Effective mass along ∇x from the ground state's density, in a centred rectangular lattice with plane group c2mm

In the infinite continuum, H = −∇² + (∇²√ρ)/√ρ has ground state √ρ, where

ρ = 1 + 0.4 C₁ + 0.15 C₂
C₁ = cos x cos y
C₂ = cos x cos 3y

The coordinates are the phases of the reciprocal basis vectors, in which ∇² = ∂x² + 0.5∂y². For small k along ∇x the lowest band is φ|k|². Bound φ = m/m*, which is also a mean-field condensate's superfluid fraction at this density.

Bounds are rounded outwards (lower ones down, upper ones up). Percentages come from the printed numbers.

For periodic u, the state √ρ exp(iκ(x + u)) has energy κ²J, where J = ⟨ρ|∇(x + u)|²⟩ is a mean over the cell. The best u is exact to order κ², so φ = min J. Term by term, 0.45 ≤ ρ ≤ 1.55, so φ ≥ 0.45. By Cauchy–Schwarz, any conserved current also gives a lower bound. A uniform one gives φ ≥ 1/⟨1/ρ⟩ ≥ 0.94, and straight streamlines (Leggett) the mean of each line's harmonic mean, φ ≥ 0.95. At fixed x, ρ averages to 1, so no u(x) improves on φ ≤ 1.

Any u has a residual r = ∇·ρ∇(x + u), and correcting it would lower J by exactly ⟨r (−∇·ρ∇)⁻¹ r⟩. Replacing ρ there by its extremes puts the minimum between J − R/0.45 and J − R/1.55, where R = ⟨r (−∇²)⁻¹ r⟩. These six waves are needed, with −∇²f = tf:

wave | t | mean square
f₁ = sin x cos y | 1.5 | 1/4
f₂ = sin x cos 3y | 5.5 | 1/4
f₃ = sin 2x | 4 | 1/2
f₄ = sin 2x cos 2y | 6 | 1/4
f₅ = sin 2x cos 4y | 12 | 1/4
f₆ = sin 2x cos 6y | 22 | 1/4

∇x·∇C₁ = −f₁ and ∇x·∇C₂ = −f₂. So u = 0 has r = −0.4 f₁ − 0.15 f₂ and R = 0.4²×(1/4)/1.5 + 0.15²×(1/4)/5.5 ≈ 0.02769, giving 0.938 ≤ φ ≤ 0.983, which gains nothing from below. Next vary u in f₁ and f₂.

−∇·(C₁∇f₁) = (1/2) f₃ + (3/4) f₄
−∇·(C₂∇f₁) = (1/4) f₄ + f₅
−∇·(C₁∇f₂) = (5/4) f₄ + 2 f₅
−∇·(C₂∇f₂) = (1/2) f₃ + (11/4) f₆

With coefficients c₁ and c₂, J = 1 + 0.2 c₁ + 0.075 c₂ + 0.375 c₁² + 1.375 c₂². Near its minimum, u = −0.27 f₁ − 0.03 f₂ has J ≈ 0.97233 and
r = 0.005 f₁ + 0.015 f₂ + 0.05625 f₃ + 0.106125 f₄ + 0.0645 f₅ + 0.012375 f₆.
Then R ≈ 0.000968 (its largest parts being 48% from f₄, 41% from f₃ and 9.0% from f₅), so 0.9701 ≤ φ ≤ 0.9718. The best u has the symmetry of ∇x·∇ρ, and all such waves up to a cutoff give:

symmetrized waves in u | J ≤ | φ ≥ | φ ≤ | width/(1 − φ) | time
3 with t ≤ 5.5 | 0.97193 | 0.97069 | 0.97157 | 3.1% | 1 ms
8 with t ≤ 13.5 | 0.971312 | 0.971290 | 0.971306 | 0.056% | 1 ms
18 with t ≤ 34 | 0.97129991 | 0.97129952 | 0.97129980 | 0.00098% | 9 ms

So 1.02954824 ≤ m*/m ≤ 1.02954854. Second order in ρ − 1 gives 1 − 0.02769, which is provably too high, by about 3.5% of 1 − φ. Along ∇y, φ lies in [0.9809, 0.9810], so that direction is lighter.

Changing the modulation gives:

ρ | second order | certified φ
1 + 0.2 C₁ + 0.075 C₂ | 0.9931 | [0.9930, 0.9931]
1 + 0.15 C₂ | 0.9990 | [0.9989, 0.9990]
1 + 0.4 C₁ | 0.9733 | [0.9726, 0.9727]